Is SCCCS linear or bent?

Let ρ be the departure of the C–C–C angle of SCCCS from 180°, in radians, and model the bend as motion in a whole plane with radius ρ. In cm⁻¹,

H = −0.831∇² + V, V = 4668ρ² − 1583ρ⁴ + 1120ρ⁶.

V was fitted to MP2/def2-TZVPP energies along a relaxed scan to ρ = 0.8 (rms error 2 cm⁻¹), and K = 0.831 comes from the mass-weighted length of that path's inner part; the rounded numbers define H. Its levels E(n, ℓ) have n radial nodes and angular momentum ℓ. Bound γ = 1 − 4[E(0,1) − E(0,0)]/[E(1,0) − E(0,0)], which is −1 for a harmonic linear molecule and +1 for a rigidly bent one. All claims are about this model, not about experiment.

Bounds, including derived ones, are rounded outwards (lower ones down, upper ones up). Slacks come from the printed numbers.

V is lowest at 180°, with harmonic quantum 2√(0.831·4668) = 124.6. Put t = ρ². The uncertainty relation in sector ℓ is ⟨−∇²⟩⟨t⟩ ≥ (ℓ + 1)², so a line under V(t) gives a bound. V exceeds its tangent at t = b by (−1583 + 2240b + 1120t)(t − b)², which is nonnegative only for b ≥ 0.706. For ℓ = 0, b = 0.7067 gives −0.004 + 2√(0.831·4108.6554), so E(0,0) ≥ 116.8. For ℓ = 1, b = 0.707 gives −0.34 + 4√(0.831·4109.1306), so E(0,1) ≥ 233. For ℓ = 2, b = 0.707 gives −0.34 + 6√(0.831·4109.1306), so E(0,2) ≥ 350.

From above, the radial function ρ^p exp(−kt) has ⟨tʲ⟩ = (p + 1)…(p + j)/(2k)ʲ and kinetic energy 2Kk(1 + ℓ²/p), or 2Kk at ℓ = 0. For ℓ = 0, p = 0 and k = 37.1 give kinetic energy 61.66020 and ⟨V⟩ = 62.91105 − 0.57505 + 0.01645, so E(0,0) ≤ 124.0127. For ℓ = 1, p = 1 and k = 37 give kinetic energy 122.98800 and ⟨V⟩ = 126.16216 − 1.73448 + 0.06633, so E(0,1) ≤ 247.4821. For ℓ = 2, p = 2 and k = 36.8 give kinetic energy 183.48480 and ⟨V⟩ = 190.27174 − 3.50676 + 0.16855, so E(0,2) ≤ 370.4184.

Barta's bound, the least local energy Hψ/ψ of a nodeless radial function, can follow the shape of V. The function exp(−30.067t)(1 + 0.872t)^(−8.3) has local energy

(124 + 216.511t + 131.792t² − 376.216t³ + 749.592t⁴ + 851.63t⁵)/(1 + 0.872t)²,

which dips to 124.0005 at t = 0 and 124.0074 at t = 0.19. The table gives its minimum, checked by Sturm's theorem, and each bound's slack, which is its distance to the opposite bound in the last row of the final table, relative to the zero-point energy 124.0.

ℓ | Barta's function | bound | slack | slack of the tangent | slack from above
0 | exp(−30.067t)(1 + 0.872t)^(−8.3) | 124.000 | 0.0097% | 5.8% | 0.00057%
1 | ρ exp(−18.586t)(1 + 0.327t)^(−57) | 247.4718 | 0.0069% | 12% | 0.0014%
2 | ρ² exp(−30.4982t)(1 + 0.95t)^(−7) | 370.403 | 0.0098% | 16% | 0.0027%

E(1,0) has a node, so Barta's bound does not reach it. Write V = −3.73034 + 4113.916ρ² + (7.4 + 1120ρ²)(ρ² − 0.71)², and replace the square of R = ρ² − 0.71 by RPR ≤ R², where P projects on N states of the oscillator in front (and likewise for ρR, with ρ times those states), as Bazley and Fox do. That lowers every level and leaves a finite matrix. With Ritz values from above, in N + 2 states:

N | E(0,0) | E(0,1) | E(0,2) | E(1,0) | γ | time
1 | [123.971, 124.013] | [247.37, 247.49] | [370.23, 370.42] | [354, 370] | [−1.15, −1.00] | 10 ms
2 | [124.01180, 124.01200] | [247.47976, 247.48038] | [370.4138, 370.4152] | [369.70, 369.89] | [−1.0102, −1.0086] | 9 ms
3 | [124.01199, 124.01200] | [247.48037, 247.48038] | [370.41510, 370.41512] | [369.8834, 369.8850] | [−1.00867, −1.00865] | 10 ms
4 | [124.01199, 124.01200] | [247.48037, 247.48038] | [370.41511, 370.41512] | [369.88492, 369.88494] | [−1.00866, −1.00865] | 10 ms

So in this model SCCCS is close to the linear limit. E(1,0) − E(0,2), which is zero for an oscillator, lies in [−0.53020, −0.53017].

Gaps and ratios use the printed bounds unless stated. Intermediate decimals and uncertified values are each rounded from full precision. The verdict uses the row N = 4.